BC₃²²⁺ as an even chain: a lower bound from the local energy, built term by term

An electron moves around these fixed nuclei, with positions (x, y, z) in bohr:
  1: charge 5 at (0, 0, −0.671)
  2: charge 6 at (0, 0, −0.271)
  3: charge 6 at (0, 0, 0.129)
  4: charge 6 at (0, 0, 0.529)
E is the ground-state energy. In atomic units, without the constant repulsion between the nuclei, H = −∇²/2 + V, where V is the sum over the nuclei of −(charge)/(distance from the nucleus). Write Δ for ∇².
A variational calculation with many Gaussians gives E ≈ −56.56 (computed). The task is to prove a lower bound without a basis set.

Terms that are alike share a coefficient, and are written as sums:
  Σ is over all the nuclei
  Σ_A is over nucleus 1
  Σ_B is over nucleus 2
  Σ_C is over nucleus 3
  Σ_D is over nucleus 4
  Σ_K is over the pair (1, 2), 0.40 apart
  Σ_L is over the pair (2, 3), 0.40 apart
  Σ_M is over the pair (3, 4), 0.40 apart
Inside a sum, a is the electron's distance from the first nucleus and b from the second. So |∇a| = 1 and Δa = 2/a, and c = ∇a·∇b is the cosine of the angle between the directions to the two nuclei. Also r² = x² + y² + z².

The local energy of φ = exp(−S) is
  W = Hφ/φ = V + ΔS/2 − |∇S|²/2.
For any state ψ, integration by parts gives ⟨ψ|H − W|ψ⟩ = ∫|∇ψ − ψ∇φ/φ|²/2 ≥ 0, so E ≥ inf W (Barta's inequality). Here S must be finite inside the region. It may have cusps, but no kink across a surface, which would add a delta function to W. W is concave in the coefficients of S, so optimizing them is a convex problem with one constraint for each configuration, and only a few constraints are active. Adding a multiple of f to S changes W at the rate Δf/2 − ∇S·∇f. It can raise the best bound by at most its coefficient times the sum of these rates, weighted by the active constraints' Lagrange multipliers. Limits are for ε → 0⁺. Where W diverges, the constraint is that its leading coefficient is not negative, and the rates are those of that coefficient. The rates use the printed coefficients. Multipliers and optimized values are only computed. The multipliers add up to 1, apart from those where W diverges, and negligible ones are left out. “Proved” means that W ≥ the bound was verified for all configurations by interval arithmetic on boxes, with 1/r as a coordinate far away, and with each pole bounded through its coefficient. Proved bounds are rounded down, and the gaps and their percentages come from the bounds and E as printed.

Start with S = α Σ_A(a) + β Σ_B(a) + γ Σ_C(a) + δ Σ_D(a), a product of orbitals on all the nuclei. W's poles at the nuclei must not be negative, so α ≥ 5, β ≥ 6, γ ≥ 6 and δ ≥ 6. But far away all the ∇a are parallel, so |∇S|² tends to at least 529, and the best bound is only −529/2. S needs each cusp only near its own nucleus.

Each new term comes from a scan of simple ones, with additive constants sized from the variational calculation. Every candidate in turn is added, with all the coefficients roughly optimized, and one is picked by how close its bound comes to the computed E, with a penalty for a long formula. The other candidates shown are sampled afterwards, favouring those that gain, but leaving out any that beat it or nearly tie. Pairs of the candidates shown are tried too, though some may be skipped. A pair is kept only if it looks clearly better than those tried that include the term picked and have no tiny coefficient. The search also tries dropping a term that it added earlier. These tries are reported only when they are adopted.

Round 1. About 350 candidates are tried for a term ηf, including these:
  f = Σ_M((a − b)²/(a + b)²), Δf = Σ_M(4(a − b)/(a(a + b)²) − 4(a − b)/(b(a + b)²) + 4(1 − c)/(a + b)² − 4(a − b)²/(a(a + b)³) − 4(a − b)²/(b(a + b)³) + 12(1 + c)(a − b)²/(a + b)⁴).
  f = Σ_M(ab/(0.05 + a + b)), Δf = Σ_M(2a/(b(0.05 + a + b)) + 2b/(a(0.05 + a + b)) + 2c/(0.05 + a + b) − 2a(2 + c)/(0.05 + a + b)² − 2b(2 + c)/(0.05 + a + b)² + 4ab(1 + c)/(0.05 + a + b)³).
  f = Σ_K(ab/(a + b)), Δf = Σ_K(2a/(b(a + b)) + 2b/(a(a + b)) + 2c/(a + b) − 2a(2 + c)/(a + b)² − 2b(2 + c)/(a + b)² + 4ab(1 + c)/(a + b)³).
  f = Σ_K(b/(0.5 + a)), Δf = Σ_K(2/(b(0.5 + a)) − 2b/(a(0.5 + a)²) − 2c/(0.5 + a)² + 2b/(0.5 + a)³).
  f = ln(Σ(exp(−6a))), for which, with m for the sum, ∇m = Σ((−6 exp(−6a))∇a), Δm = Σ((36 − 12/a) exp(−6a)) and Δf = Δm/m − |∇m|²/m².
With all the coefficients optimized again:
  f | best η | bound
  Σ_M((a − b)²/(a + b)²) | −1.8 | −118.6
  Σ_M(ab/(0.05 + a + b)) | 23 | −138.5
  Σ_K(ab/(a + b)) | 21 | −142.5
  Σ_K(b/(0.5 + a)) | −4.2 | −219.6
  ln(Σ(exp(−6a))) | −1.1 | −58.8
Keep ln(Σ(exp(−6a))), so that S = α Σ_A(a) + β Σ_B(a) + γ Σ_C(a) + δ Σ_D(a) + η ln(Σ(exp(−6a))).
With η = −1.09, δ = 1.1, γ = 0.53, β = 0.7 and α = 0.8, E ≥ −58.9 is proved, which leaves a gap of 2.3 to the computed E.

Round 2. About 310 candidates are tried for a term ζf, including these:
  f = Σ_M(1/(0.1 + ab)), Δf = Σ_M(−2a/(b(0.1 + ab)²) − 2b/(a(0.1 + ab)²) − 2c/(0.1 + ab)² + 2a²/(0.1 + ab)³ + 2b²/(0.1 + ab)³ + 4abc/(0.1 + ab)³).
  f = Σ_L(b/(0.5 + a)), Δf = Σ_L(2/(b(0.5 + a)) − 2b/(a(0.5 + a)²) − 2c/(0.5 + a)² + 2b/(0.5 + a)³).
  f = Σ_K(ln(a² + b²)), Δf = Σ_K(12/(a² + b²) − 4a²/(a² + b²)² − 4b²/(a² + b²)² − 8abc/(a² + b²)²).
  f = ln(Σ_A(exp(−6a)) + Σ_B(exp(−6a)) + Σ_C(exp(−6a)) + 0.5 Σ_D(exp(−6a))).
With all the coefficients optimized again:
  f | best ζ | bound
  Σ_M(1/(0.1 + ab)) | 0.0054 | −58.73
  Σ_L(b/(0.5 + a)) | −0.34 | −58.41
  Σ_K(ln(a² + b²)) | 0.088 | −58.63
  ln(Σ_A(exp(−6a)) + Σ_B(exp(−6a)) + Σ_C(exp(−6a)) + 0.5 Σ_D(exp(−6a))) | −1.0 | −58.20
Keep ln(Σ_A(exp(−6a)) + Σ_B(exp(−6a)) + Σ_C(exp(−6a)) + 0.5 Σ_D(exp(−6a))), so that S = α Σ_A(a) + β Σ_B(a) + γ Σ_C(a) + δ Σ_D(a) + η ln(Σ(exp(−6a))) + ζ ln(Σ_A(exp(−6a)) + Σ_B(exp(−6a)) + Σ_C(exp(−6a)) + 0.5 Σ_D(exp(−6a))).
With ζ = −1, η = −0.07, δ = 1, γ = 0.41, β = 0.9 and α = 0.624, E ≥ −58.26 is proved, which leaves a gap of 1.7.
At the optimum, the active constraints are:
  (1) (0.16, 0, −0.05), 0.24 from nucleus 3: multiplier 0.64
  (2) (0.14, 0, 0.23), 0.17 from nucleus 3: multiplier 0.13
  (3) (0, 0, −0.36), 0.089 from nucleus 2: multiplier 0.12
  (4) (0, 0, 0.65), 0.12 from nucleus 4: multiplier 0.11
  (5) (ε, 0, 0.129), on nucleus 3: εW → γ − 5.04η − 5.24ζ − 6 (to three digits), multiplier 0.77

Round 3. The term ln(Σ(exp(−6a))) now adds little, as the others alone can reach −58.20.
Drop it, so that S = α Σ_A(a) + β Σ_B(a) + γ Σ_C(a) + δ Σ_D(a) + ζ ln(Σ_A(exp(−6a)) + Σ_B(exp(−6a)) + Σ_C(exp(−6a)) + 0.5 Σ_D(exp(−6a))).
With ζ = −1.07, δ = 1, γ = 0.4, β = 0.84 and α = 0.66, E ≥ −58.26 is proved, which leaves a gap of 1.7.
At the optimum, the active constraints are:
  (1) (0.157, 0, −0.052), 0.24 from nucleus 3: multiplier 0.67
  (2) (0, 0, −0.36), 0.089 from nucleus 2: multiplier 0.12
  (3) (0, 0, 0.65), 0.12 from nucleus 4: multiplier 0.11
  (4) (0.14, 0, 0.25), 0.19 from nucleus 3: multiplier 0.1
  (5) (ε, 0, 0.129), on nucleus 3: εW → γ − 5.24ζ − 6 (to three digits), multiplier 0.77

Round 4. About 340 candidates are tried for a term ηf, including these:
  f = Σ_M((a − b)⁴), Δf = Σ_M(8(a − b)³/a − 8(a − b)³/b + 24(1 − c)(a − b)²).
  f = ln(0.1 Σ_A(exp(−6a)) + Σ_B(exp(−6a)) + Σ_C(exp(−6a)) + Σ_D(exp(−6a))).
  f = Σ_D(ln(0.5 + a)), Δf = Σ_D(2/(a(0.5 + a)) − 1/(0.5 + a)²).
  f = ln(5 Σ_A(exp(−8a)) + Σ_B(exp(−8a)) + Σ_C(exp(−8a)) + Σ_D(exp(−8a))).
With all the coefficients optimized again:
  f | rates at (1), (2), (3), (4), (5) | weighted sum | best η | bound
  Σ_M((a − b)⁴) | 0.051, −0.24, −1.6, 0.28, −0.26 | −0.34 | −0.26 | −58.16
  ln(0.1 Σ_A(exp(−6a)) + Σ_B(exp(−6a)) + Σ_C(exp(−6a)) + Σ_D(exp(−6a))) | 6.5, −28, 9.8, 7.7, −5.1 | −1.1 | −0.45 | −57.91
  Σ_D(ln(0.5 + a)) | −0.16, −3.4, −3.0, 4.2, 0 | −0.43 | −0.56 | −58.05
  ln(5 Σ_A(exp(−8a)) + Σ_B(exp(−8a)) + Σ_C(exp(−8a)) + Σ_D(exp(−8a))) | 15, −23, 11, 14, −7.3 | 4.3 | 0.16 | −57.77
Keep ln(5 Σ_A(exp(−8a)) + Σ_B(exp(−8a)) + Σ_C(exp(−8a)) + Σ_D(exp(−8a))), so that S = α Σ_A(a) + β Σ_B(a) + γ Σ_C(a) + δ Σ_D(a) + ζ ln(Σ_A(exp(−6a)) + Σ_B(exp(−6a)) + Σ_C(exp(−6a)) + 0.5 Σ_D(exp(−6a))) + η ln(5 Σ_A(exp(−8a)) + Σ_B(exp(−8a)) + Σ_C(exp(−8a)) + Σ_D(exp(−8a))).
With η = 0.16, ζ = −1.3, δ = 0.95, γ = 0.36, β = 0.6 and α = 0.72, E ≥ −57.82 is proved, which leaves a gap of 1.3.
At the optimum, the active constraints are:
  (1) (0.127, 0, 0.038), 0.16 from nucleus 3: multiplier 0.44
  (2) (0.133, 0, 0.103), 0.14 from nucleus 3: multiplier 0.38
  (3) (0, 0, 0.624), 0.095 from nucleus 4: multiplier 0.12
  (4) (0.08, 0, −0.39), 0.14 from nucleus 2: multiplier 0.06

Round 5. About 320 candidates are tried for a term κf, including these:
  f = Σ_K(a/(0.2 + b)), Δf = Σ_K(2/(a(0.2 + b)) − 2a/(b(0.2 + b)²) − 2c/(0.2 + b)² + 2a/(0.2 + b)³).
  f = Σ_K(ln(a² + b²)).
  f = Σ_C(a²/(0.2 + a)), Δf = Σ_C(6/(0.2 + a) − 6a/(0.2 + a)² + 2a²/(0.2 + a)³).
  f = Σ_C(a²/(0.5 + a)), Δf = Σ_C(6/(0.5 + a) − 6a/(0.5 + a)² + 2a²/(0.5 + a)³).
  f = Σ_M(ln(a + b)), Δf = Σ_M(2/(a(a + b)) + 2/(b(a + b)) − 2(1 + c)/(a + b)²).
With all the coefficients optimized again:
  f | rates at (1), (2), (3), (4) | weighted sum | best κ | bound
  Σ_K(a/(0.2 + b)) | −0.90, 0.43, 1.2, 28 | 1.6 | 0.041 | −57.71
  Σ_K(ln(a² + b²)) | 3.3, −1.6, −15, 49 | 2.0 | 0.024 | −57.75
  Σ_C(a²/(0.2 + a)) | 1.9, 1.8, −6.4, −2.5 | 0.60 | 0.13 | −57.74
  Σ_C(a²/(0.5 + a)) | 1.5, 1.4, −5.1, −1.9 | 0.47 | 0.20 | −57.72
  Σ_M(ln(a + b)) | −2.3, −1.4, −15, −5.2 | −3.7 | −0.10 | −57.53
Keep Σ_M(ln(a + b)), so that S = α Σ_A(a) + β Σ_B(a) + γ Σ_C(a) + δ Σ_D(a) + ζ ln(Σ_A(exp(−6a)) + Σ_B(exp(−6a)) + Σ_C(exp(−6a)) + 0.5 Σ_D(exp(−6a))) + η ln(5 Σ_A(exp(−8a)) + Σ_B(exp(−8a)) + Σ_C(exp(−8a)) + Σ_D(exp(−8a))) + κ Σ_M(ln(a + b)).
With κ = −0.1, η = 0.2, ζ = −1.38, δ = 1.2, γ = 0.49, β = 0.34 and α = 0.94, E ≥ −57.57 is proved, which leaves a gap of 1.0.
At the optimum, the active constraints are:
  (1) (0.096, 0, −0.004), 0.16 from nucleus 3: multiplier 0.49
  (2) (0, 0, 0.69), 0.16 from nucleus 4: multiplier 0.19
  (3) (0.13, 0, −0.38), 0.17 from nucleus 2: multiplier 0.17
  (4) (0, 0, 0.36), 0.17 from nucleus 4: multiplier 0.15
  (5) (ε, 0, 0.129), on nucleus 3: εW → γ − 5.24ζ − 7.34η + 2.5κ − 6 (to three digits), multiplier 0.38
  (6) (ε, 0, −0.271), on nucleus 2: εW → β − 5.06ζ − 6.42η − 6 (to three digits), multiplier 0.014

Round 6. About 320 candidates are tried for a term νf, including these:
  f = ln(Σ_A(exp(−5a)) + Σ_B(exp(−5a)) + Σ_C(exp(−5a)) + 0.03 Σ_D(exp(−5a))).
  f = Σ_K(ln(0.1 + (a − b)²)), Δf = Σ_K(4(a − b)/(a(0.1 + (a − b)²)) − 4(a − b)/(b(0.1 + (a − b)²)) + 4(1 − c)/(0.1 + (a − b)²) + 8(a − b)²(c − 1)/(0.1 + (a − b)²)²).
  f = Σ_L(a/(a + b)), Δf = Σ_L(2/(a(a + b)) − 2(2 + c)/(a + b)² − 2a/(b(a + b)²) + 4a(1 + c)/(a + b)³).
  f = ln(Σ_A(exp(−12a)) + Σ_B(exp(−12a)) + 30 Σ_C(exp(−12a)) + Σ_D(exp(−12a))).
  f = ln(Σ_A(exp(−12a)) + Σ_B(exp(−12a)) + 10 Σ_C(exp(−12a)) + Σ_D(exp(−12a))).
With all the coefficients optimized again:
  f | rates at (1), (2), (3), (4), (5), (6) | weighted sum | best ν | bound
  ln(Σ_A(exp(−5a)) + Σ_B(exp(−5a)) + Σ_C(exp(−5a)) + 0.03 Σ_D(exp(−5a))) | −5.3, 35, 3.6, −6.3, −4.3, −3.9 | 2.0 | 0.067 | −57.45
  Σ_K(ln(0.1 + (a − b)²)) | −3.8, −0.94, 24, −1.9, 0, −3.1 | 1.7 | 0.15 | −57.39
  Σ_L(a/(a + b)) | −0.16, 1.4, −1.3, −0.52, −2.5, 2.5 | −1.0 | −0.032 | −57.52
  ln(Σ_A(exp(−12a)) + Σ_B(exp(−12a)) + 30 Σ_C(exp(−12a)) + Σ_D(exp(−12a))) | −30, 48, 30, −8.2, −12, −9.6 | −6.4 | −0.018 | −57.43
  ln(Σ_A(exp(−12a)) + Σ_B(exp(−12a)) + 10 Σ_C(exp(−12a)) + Σ_D(exp(−12a))) | −27, 42, 24, 6.6, −12, −11 | −4.9 | −0.012 | −57.48
Keep Σ_K(ln(0.1 + (a − b)²)), so that S = α Σ_A(a) + β Σ_B(a) + γ Σ_C(a) + δ Σ_D(a) + ζ ln(Σ_A(exp(−6a)) + Σ_B(exp(−6a)) + Σ_C(exp(−6a)) + 0.5 Σ_D(exp(−6a))) + η ln(5 Σ_A(exp(−8a)) + Σ_B(exp(−8a)) + Σ_C(exp(−8a)) + Σ_D(exp(−8a))) + κ Σ_M(ln(a + b)) + ν Σ_K(ln(0.1 + (a − b)²)).
With ν = 0.15, κ = −0.11, η = 0.2, ζ = −1.365, δ = 1.21, γ = 0.59, β = 0.96 and α = 0.277, E ≥ −57.41 is proved, which leaves a gap of 0.85.
At the optimum, the active constraints with the largest multipliers, apart from those where W diverges, are:
  (1) (0.137, 0, 0.035), 0.17 from nucleus 3: multiplier 0.62
  (2) (0, 0, 0.37), 0.16 from nucleus 4: multiplier 0.14
  (3) (0, 0, 0.68), 0.15 from nucleus 4: multiplier 0.13
  (4) (0.15, 0, −0.35), 0.17 from nucleus 2: multiplier 0.07

Round 7. About 310 candidates are tried for a term τf, including these:
  f = z²/(0.1 + r²)², Δf = 2/(0.1 + r²)² − 28z²/(0.1 + r²)³ + 24r²z²/(0.1 + r²)⁴.
  f = Σ_M(ln(0.1 + (a − b)²)), Δf = Σ_M(4(a − b)/(a(0.1 + (a − b)²)) − 4(a − b)/(b(0.1 + (a − b)²)) + 4(1 − c)/(0.1 + (a − b)²) + 8(a − b)²(c − 1)/(0.1 + (a − b)²)²).
  f = z²/(0.05 + r²), Δf = 2/(0.05 + r²) − 14z²/(0.05 + r²)² + 8r²z²/(0.05 + r²)³.
  f = ln(Σ_A(exp(−6a)) + Σ_B(exp(−6a)) + Σ_C(exp(−6a)) + 1.5 Σ_D(exp(−6a))).
With all the coefficients optimized again:
  f | best τ | bound
  z²/(0.1 + r²)² | 0.0095 | −57.17
  Σ_M(ln(0.1 + (a − b)²)) | −0.028 | −57.33
  z²/(0.05 + r²) | 0.048 | −57.20
  ln(Σ_A(exp(−6a)) + Σ_B(exp(−6a)) + Σ_C(exp(−6a)) + 1.5 Σ_D(exp(−6a))) | −0.089 | −57.32
Keep z²/(0.1 + r²)², so that S = α Σ_A(a) + β Σ_B(a) + γ Σ_C(a) + δ Σ_D(a) + ζ ln(Σ_A(exp(−6a)) + Σ_B(exp(−6a)) + Σ_C(exp(−6a)) + 0.5 Σ_D(exp(−6a))) + η ln(5 Σ_A(exp(−8a)) + Σ_B(exp(−8a)) + Σ_C(exp(−8a)) + Σ_D(exp(−8a))) + κ Σ_M(ln(a + b)) + ν Σ_K(ln(0.1 + (a − b)²)) + τz²/(0.1 + r²)².
With τ = 0.01, ν = 0.14, κ = −0.12, η = 0.27, ζ = −1.497, δ = 1.377, γ = 0.434, β = 0.62 and α = 0.52, E ≥ −57.2 is proved, which leaves a gap of 0.64.

So far, S = 0.52 Σ_A(a) + 0.62 Σ_B(a) + 0.434 Σ_C(a) + 1.377 Σ_D(a) − 1.497 ln(Σ_A(exp(−6a)) + Σ_B(exp(−6a)) + Σ_C(exp(−6a)) + 0.5 Σ_D(exp(−6a))) + 0.27 ln(5 Σ_A(exp(−8a)) + Σ_B(exp(−8a)) + Σ_C(exp(−8a)) + Σ_D(exp(−8a))) − 0.12 Σ_M(ln(a + b)) + 0.14 Σ_K(ln(0.1 + (a − b)²)) + 0.01z²/(0.1 + r²)²
gives E ≥ −57.2. The gap is 1.1% of the binding energy, −E.

The search went further. Those steps are left out, as each gained little or was not proved, but they did lead to a better bound. The best one proved is E ≥ −57.13, which leaves a gap of 0.57, and comes from
  S = 0.43 Σ_A(a) + 0.77 Σ_B(a) + 0.54 Σ_C(a) + 1.27 Σ_D(a) − 1.37 ln(Σ_A(exp(−6a)) + Σ_B(exp(−6a)) + Σ_C(exp(−6a)) + 0.5 Σ_D(exp(−6a))) + 0.26 ln(5 Σ_A(exp(−8a)) + Σ_B(exp(−8a)) + Σ_C(exp(−8a)) + Σ_D(exp(−8a))) − 0.1 Σ_M(ln(a + b)) + 0.15 Σ_K(ln(0.1 + (a − b)²)) + 0.007z²/(0.1 + r²)² − 0.06 ln(0.2 Σ_A(exp(−8a)) + Σ_B(exp(−8a)) + Σ_C(exp(−8a)) + Σ_D(exp(−8a))).